Weighted clusters for the transverse-field Ising antiferromagnet on the hexagonal close-packed lattice, J = (1, 1), h = 6

Spins 1/2 with Pauli matrices X, Y, Z sit on the infinite hexagonal close-packed lattice. Its 3D cell has two sites (A1, A2), and A1(1,0,0) is A1 shifted by (1,0,0) cells. Each cell's twelve bonds form two symmetry classes:
class 1, J₁ = 1: A1–A1(1,0,0), A1–A1(0,1,0), A1–A1(1,1,0), A2–A2(1,0,0), A2–A2(0,1,0), A2–A2(1,1,0) (in a layer, making sheets)
class 2, J₂ = 1: A1–A2, A1–A2(−1,0,0), A1–A2(0,1,0), A1–A2(0,0,−1), A1–A2(−1,0,−1), A1–A2(0,1,−1) (between layers, making a connected net)
H = Σ J ZᵢZⱼ − h Σ Xᵢ counts each bond once, with h = 6. Bound the ground-state energy per site, e.

Bounds are rounded outwards (lower ones down, upper ones up), and a tiny safety margin can shift even round values. Gaps and percentages come from the printed numbers.

Let z₁, z₂ be the means of ⟨ZZ⟩ over each class and x that of ⟨X⟩ over the sites. Then e = 3z₁ + 3z₂ − 6x. A site's X term anticommutes with its half of its bonds, of norm 6. Their squares add, so e ≥ −√(6² + 6²) ≥ −8.4853.

Any state bounds e from above. These repeat a unit along the given cell vectors, perhaps with commuting or disjoint gates on top, so that interval arithmetic can evaluate them on the infinite lattice.
optimized unit | repeated by | e ≤
two unentangled spins | (1,0,0) (0,1,0) (0,0,1) | −6 + 10⁻⁶
two spins with 12 commuting gates exp(−iθSᶻSᶻ), one a bond, in local axes | (1,0,0) (0,1,0) (0,0,1) | −6.1854
one 16-site cluster | (2,0,0) (1,2,−1) (0,2,1) | −6.0991
one 16-site cluster joined by four 4-site gates | (2,0,0) (1,2,1) (1,2,−1) | −6.1425

For Anderson's cluster bound, spread one cell's total couplings, 6 for z₁, 6 for z₂ and −12 for x, over the matching terms in a cluster, to make an operator W. Averaged over its symmetry copies, ⟨W⟩ = 2e in the ground state, so e ≥ λ/2 for its lowest eigenvalue λ. The weights can be tuned, and other terms added with weights that cancel over equivalent places, since neither changes that average. These are six of 50 clusters tried with tuned weights, each the best trade-off of bound and simplicity in its size range, except V, picked as a weaker contrast:
I, a class-1 triangle with two of its 23 neighbours: A1, A1(1,0,0), A1(0,−1,0), A2, A2(0,0,−1)
II, a triangle with four of its 22 neighbours: A1, A2, A2(0,1,0), A2(−1,0,0), A1(0,0,1), A1(−1,0,0), A1(−1,−1,0)
III, a triangle with six of its 22 neighbours: A1, A2, A2(0,1,0), A2(−1,0,0), A2(1,1,0), A1(1,0,0), A1(1,1,0), A1(0,1,0), A1(0,−1,0)
IV, a tetrahedron with seven of its 25 neighbours: A1, A2, A2(−1,0,0), A2(0,1,0), A1(0,0,1), A1(1,0,0), A1(−1,0,0), A1(0,1,0), A1(0,−1,0), A1(1,1,0), A1(−1,−1,0)
V, a class-1 triangle with two of its 23 neighbours and six further sites: A1, A1(1,0,0), A1(0,−1,0), A2, A2(0,0,−1), A1(0,0,1), A1(0,0,−1), A1(1,0,1), A1(1,0,−1), A1(0,−1,1), A1(0,−1,−1)
VI, A1 with its twelve neighbours: A1, A1(1,0,0), A1(−1,0,0), A1(0,1,0), A1(0,−1,0), A1(1,1,0), A1(−1,−1,0), A2, A2(−1,0,0), A2(0,1,0), A2(0,0,−1), A2(−1,0,−1), A2(0,1,−1)

The table has certified lower bounds on e, with the number of free weights in brackets. The gap is from a row's best bound to the best trial state's energy, relative to that energy's magnitude, 6.1854.
cluster | sites | bonds by class | equal weights | tuned weights | added pair terms | added three-site terms | gap | seconds
I | 5 | 3+6 | −6.5502 | −6.4982 (1) | none free | none free | 5.1% | 0.1
II | 7 | 6+8 | −6.5022 | −6.4229 (11) | −6.3571 (25) | −6.3555 (95) | 2.8% | 1
III | 9 | 12+9 | −6.4608 | −6.3733 (15) | −6.3321 (50) | not run | 2.4% | 2
IV | 11 | 15+12 | −6.4442 | −6.3219 (8) | −6.3022 (18) | −6.3014 (81) | 1.9% | 44
V | 11 | 9+12 | −6.5139 | −6.4754 (4) | −6.4598 (11) | −6.4597 (47) | 4.4% | 5
VI | 13 | 18+18 | −6.4042 | −6.2730 (6) | −6.2505 (14) | not run | 1.1% | 9
On VI, tuned weights close 60% of the gap from −6.4042 and added pair terms 10%. The 9 sites of III beat the 11 of V by 0.1276.

Number the sites of VI from 1 to 13. Each row's terms share its weight evenly.
for | terms | equal weight | mean in a ground state of that W | tuned weight
z₁ | 1–2, 1–3, 1–4, 1–5, 1–6, 1–7 | 2 | −0.084 | 4.5
z₁ | 2–5, 3–7, 4–6 | 1 | −0.073 | 0.5
z₁ | 2–6, 3–4, 5–7 | 1 | −0.187 | 0.2
z₁ | 8–9, 8–10, 9–10, 11–12, 11–13, 12–13 | 2 | −0.135 | 0.8
z₂ | 1–8, 1–9, 1–10, 1–11, 1–12, 1–13 | 2 | −0.085 | 4.5
z₂ | 2–8, 2–11, 3–9, 3–12, 4–10, 4–13, 5–8, 5–11, 6–10, 6–13, 7–9, 7–12 | 4 | −0.151 | 1.5
x | 1 | −12/13 | 0.932 | −8.3
x | 2, 3, 4, 5, 6, 7 | −72/13 | 0.946 | −1.8
x | 8, 9, 10, 11, 12, 13 | −72/13 | 0.945 | −1.9
Equal weights let z₁ be −0.187 on 2–6 but −0.073 on the equivalent 2–5. Tuning gives these two terms the weights 0.067 and 0.17, and both means become −0.090 in a mixture of the tuned W's lowest states. With these rounded weights, interval Cholesky factorization proves W ≥ −12.5473, so e ≥ −6.2737. The table's −6.2730 comes from a separate certificate, with the weights tuned to seven decimals.

That optimum still tells apart operators that the lattice makes equivalent. Added terms equalize the set below, the best of up to four tried, using three of the eight further free weights.
added terms | mean beforehand | weight
Y₁Y₂, Y₁Y₄, Y₁Y₆, Y₁Y₃, Y₁Y₅, Y₁Y₇ | 0.077 | −1.39
Y₄Y₆, Y₂Y₅, Y₃Y₇ | 0.137 | 0.76
Y₂Y₆, Y₃Y₄, Y₅Y₇ | 0.061 | −0.14
Y₈Y₁₀, Y₈Y₉, Y₉Y₁₀, Y₁₁Y₁₃, Y₁₁Y₁₂, Y₁₂Y₁₃ | 0.098 | 0.77
The nine earlier weights are now 3.45, 1.07, −0.06, 1.54, 4.89, 1.11, −9.02, −1.67, −1.31. With this rounding, W ≥ −12.5014, so e ≥ −6.2507, a gain of 0.023. The table's −6.2505 comes from a separate certificate, with all 14 free weights tuned to seven decimals.

The best lower bound is the table's entry for VI with added pair terms, whose certificate isn't printed. So −6.2505 ≤ e ≤ −6.1854, which is 0.1854 to 0.2505 below the unentangled state's −6.
uncertified mean | optimum of cluster VI | best trial state | difference × coefficient in e
z₁ | −0.0818 | −0.0537 | 0.0843
z₂ | −0.0816 | −0.0537 | 0.0837
x | 0.9601 | 0.9772 | −0.1026
The last column adds up to 0.0654, which differs from cluster VI's gap of 0.0651 owing to rounding.

Retuning cluster IV, without added terms, at other values of h gives these bounds, beside its uncertified means:
h | e ≥ | z₁ | z₂ | x
0 | −2.0001 | −0.33 | −0.33 | 0.00
2 | −2.7335 | −0.22 | −0.19 | 0.75
4 | −4.4459 | −0.14 | −0.13 | 0.91
8 | −8.2513 | −0.07 | −0.09 | 0.97
10 | −10.2059 | −0.06 | −0.07 | 0.98
14 | −14.1509 | −0.04 | −0.06 | 0.99
Used as a trial state at another h, the original ground state has energy e + (−x)(h − 6), which can't be below that row's bound. Since e ≤ −6.1854, h = 14 gives x ≤ (−14.1509 + 6.1854)/(−8) ≤ 0.996 and h = 4 gives x ≥ (−4.4459 + 6.1854)/2 ≥ 0.869.